A particle in a wavy disc with the harmonics 3 and 5

A hard wall follows (0.6ρ cos t, ρ sin t), with ρ = 1 + 0.1 cos 3t + 0.1 cos 5t. Bound the lowest eigenvalue λ of the continuum −∇² inside.

Bounds, including those on the sums u and v, are rounded outwards (lower ones down, upper ones up). Percentages come from the printed bounds.

The area is 0.606π, so Faber–Krahn gives λ ≥ 9.543. In polar coordinates, these two sums solve −∇²ψ = k²ψ exactly, for k = 3.25 and 3.54:

u = J₀(3.25r) + 0.2 J₁(3.25r) cos θ − 0.71 J₂(3.25r) cos 2θ + J₃(3.25r) cos 3θ + 0.01 J₄(3.25r) cos 4θ + 4.5 J₅(3.25r) cos 5θ
v = J₀(3.54r) + 0.22 J₁(3.54r) cos θ − 0.7 J₂(3.54r) cos 2θ + 0.86 J₃(3.54r) cos 3θ + 0.29 J₄(3.54r) cos 4θ + 2.9 J₅(3.54r) cos 5θ

Along the part of the wall that symmetry doesn't repeat, with each term rounded to three decimals and left out if that gives zero:

t | r, θ | u on the wall | v on the wall
0° | 0.720, 0.0° | 0.034 + 0.106 − 0.299 + 0.187 + 0.001 + 0.065 = 0.094 | −0.072 + 0.107 − 0.317 + 0.194 + 0.023 + 0.062 = −0.003
15° | 0.696, 24.1° | 0.076 + 0.100 − 0.193 + 0.053 − 0.028 = 0.008 | −0.030 + 0.102 − 0.206 + 0.055 − 0.002 − 0.027 = −0.108
30° | 0.659, 43.9° | 0.144 + 0.081 − 0.010 − 0.101 − 0.033 = 0.081 | 0.039 + 0.085 − 0.011 − 0.106 − 0.017 − 0.032 = −0.042
45° | 0.708, 59.0° | 0.055 + 0.056 + 0.138 − 0.180 + 0.026 = 0.095 | −0.052 + 0.056 + 0.147 − 0.187 − 0.012 + 0.024 = −0.024
60° | 0.871, 70.9° | −0.197 + 0.026 + 0.268 − 0.234 + 0.150 = 0.013 | −0.287 + 0.022 + 0.268 − 0.234 + 0.010 + 0.139 = −0.082
75° | 1.004, 80.9° | −0.336 + 0.008 + 0.324 − 0.162 + 0.001 + 0.196 = 0.031 | −0.387 + 0.004 + 0.300 − 0.156 + 0.050 + 0.177 = −0.012
90° | 1.000, 90.0° | −0.333 + 0.342 + 0.002 = 0.011 | −0.385 + 0.317 + 0.061 = −0.007
105° | 0.953, 99.1° | −0.291 − 0.010 + 0.328 + 0.150 + 0.001 − 0.158 = 0.020 | −0.359 − 0.007 + 0.314 + 0.146 + 0.043 − 0.144 = −0.007
120° | 0.962, 109.1° | −0.300 − 0.019 + 0.271 + 0.279 − 0.229 = 0.002 | −0.365 − 0.013 + 0.258 + 0.271 + 0.013 − 0.209 = −0.045
135° | 0.941, 121.0° | −0.279 − 0.033 + 0.163 + 0.319 − 0.001 − 0.089 = 0.080 | −0.351 − 0.023 + 0.157 + 0.312 − 0.029 − 0.082 = −0.016
150° | 0.784, 136.1° | −0.071 − 0.070 − 0.012 + 0.150 − 0.001 + 0.074 = 0.070 | −0.174 − 0.066 − 0.013 + 0.153 − 0.030 + 0.069 = −0.061
165° | 0.573, 155.9° | 0.303 − 0.106 − 0.152 − 0.033 + 0.011 = 0.023 | 0.207 − 0.115 − 0.168 − 0.035 − 0.001 + 0.011 = −0.101
180° | 0.480, 180.0° | 0.478 − 0.113 − 0.175 − 0.068 − 0.010 = 0.112 | 0.398 − 0.127 − 0.197 − 0.073 + 0.005 − 0.009 = −0.003

A fine grid with a bound on the second derivative proves u ≥ 0.0014 and v ≤ −0.0021 on the whole wall. As v(0) = 1, a nodal domain of v lies inside, so λ ≤ 3.54² = 12.5316. If u were negative somewhere inside, that nodal domain would have the level 3.25², and so by Faber–Krahn an area of at least 0.5475π. For r ≤ 0.25, |Jₘ(x)| ≤ (x/2)ᵐ/m! gives u ≥ J₀(0.8125) − 0.152 > 0. The remaining area 0.5435π is too small. So u is positive, and by Barta λ ≥ 3.25² = 10.5625. Linear programs for the coefficients, which must leave a margin for the gaps in the grid, give:

highest order | lower | upper | gap/upper | time
0 | 5.58 | none found | – | 0.2 s
1 | 5.6 | 16.7 | 66% | 0.4 s
2 | 8.0 | 15.7 | 49% | 0.3 s
4 | 9.6 | 13.4 | 28% | 0.5 s
7 | 10.6 | 12.5 | 15% | 0.6 s
11 | 11.15 | 11.91 | 6.4% | 1.1 s
17 | 11.32 | 11.73 | 3.5% | 1.6 s

The best lower bound, 11.32, beats Faber–Krahn by 19%.